An electron and a repulsive charge in a disc with a magnetic field, a flux line and a Robin wall: Temple and Lehmann bounds

In effective atomic units, H = ½(−i∇ + A)² + 1/r acts in the 2D continuum region r < 1, with ∂ψ/∂r = −0.25ψ at r = 1. The vector potential A_φ = r + 0.25/r describes a uniform field B = 2 and a line of 0.25 flux quanta at the centre. States go as e^(imφ). The wave function is regular at r = 0. Enclose E, the second level with m = 0. Levels are counted within that sector.

Bounds, including intermediate ones, are rounded outwards (lower ones down, upper ones up). Gaps and percentages come from the printed numbers.

If E < ρ ≤ E₃, the third level, then (H − E)(H − ρ) ≥ 0. That gives Temple's E ≥ ⟨H⟩ − variance/(ρ − ⟨H⟩) whenever ⟨H⟩ < ρ. Here ½(m/r + A_φ)² = 0.03125/r² + 0.25 + ½r², so the kinetic energy has angular momentum 1/4. Since 1/r + 0.25 + ½r² ≥ 1.75, and the third level without it is at least 27.68, E₃ ≥ 29.43. Rounding down, take ρ = 29.

Put r = x and write the radial function as r^(1/4) f(x). On 0 < x < 1,
  Hf = [−2x f″ − 3f′ + (4 + x + 2x³)f]/(4x).
The measure is x^(3/2) dx, and f needs f′(1) = −½f(1). The first three basis functions are
  f₁ = 3 − x,  Hf₁ = (15/4)/x − 1/4 − (1/4)x + (3/2)x² − ½x³
  f₂ = 5x − 3x²,  Hf₂ = −(15/4)/x + 25/2 − (7/4)x − (3/4)x² + (5/2)x³ − (3/2)x⁴
  f₃ = 7x² − 5x³,  Hf₃ = −35/2 + (133/4)x − (13/4)x² − (5/4)x³ + (7/2)x⁴ − (5/2)x⁵
i, j | ⟨fᵢ, fⱼ⟩ | ⟨fᵢ, Hfⱼ⟩ | ⟨Hfᵢ, Hfⱼ⟩
1, 1 | 664/315 | 276764/45045 | 24974447/875160
1, 2 | 1192/693 | 18184/4095 | ≈1.35133462
2, 2 | 1912/1287 | 668516/153153 | 152764603/6846840
1, 3 | 56/39 | 381644/109395 | 3971337/1175720
2, 3 | 184/143 | 1652656/415701 | ≈16.7535995
3, 3 | 760/663 | 11791060/2909907 | ≈22.8693109

The 2×2 secular equation ε² − 17.64773ε + 41.04516 ≈ 0 has roots 2.7563 and 14.892 (rounded up), so E ≤ 14.892. Lehmann's vector, which maximizes the Temple bound, is near
  f = f₁ + f₂ = 3 + 4x − 3x²,
  Hf = 49/4 − 2x + (3/4)x² + 2x³ − (3/2)x⁴,
with ⟨H⟩ = 464012/168317 ≈ 2.756774 and variance 0.01376. Subtracting 0.01376/26.24 ≈ 0.000524 gives E ≥ 2.756250.
The 3×3 secular equation ε³ − 55.9927ε² + 663.015ε − 1423.00 ≈ 0 has roots 2.7563, 12.753 and 40.484 (rounded up), so E ≤ 12.753. Lehmann's vector is near
  f = 10f₁ + 11f₂ − 27f₃ = 30 + 45x − 222x² + 135x³,
  Hf = −(15/4)/x + 1215/2 − (1839/2)x + (189/2)x² + (225/4)x³ − 111x⁴ + (135/2)x⁵,
with ⟨H⟩ ≈ 12.7529 and variance 2.876. Subtracting 2.876/16.25 ≈ 0.1770 gives E ≥ 12.575.

More polynomials close the gap, which is given relative to Δ = E₃ − E ≈ 19.1:
functions | Ritz upper | Temple with Ritz's vector | Lehmann lower | gap/Δ | seconds
2 | 15 | −4 | 2 | 0.68 | 0.002
3 | 12.76 | 12.57 | 12.57 | 0.0099 | 0.003
4 | 12.716 | 12.329 | 12.619 | 0.0051 | 0.004
5 | 12.69740 | 12.69597 | 12.69646 | 4.9e-5 | 0.006
7 | 12.6972668 | 12.6972636 | 12.6972648 | 1.0e-7 | 0.009

The lower bound that each floor gives, with three functions (the last is min Hψ/ψ for a polynomial with two nodes):
floor | ρ | Lehmann
potential's minimum | 29.43 | 12.580
local energy | 31.8 | 12.602
At ρ = 29, raising the lower bound from 12.57 to 12.6972648 closes 67% of the 3-function gap.

Local-energy bounds on the lowest level at five values of m:
m | lower | upper
1 | 5.633 | 5.634
0 | 2.756 | 2.757
−1 | 2.492 | 2.493
−2 | 4.113 | 4.114
−3 | 7.004 | 7.005
So E lies above the lowest levels of m = 1, 0, −1, −2 and −3.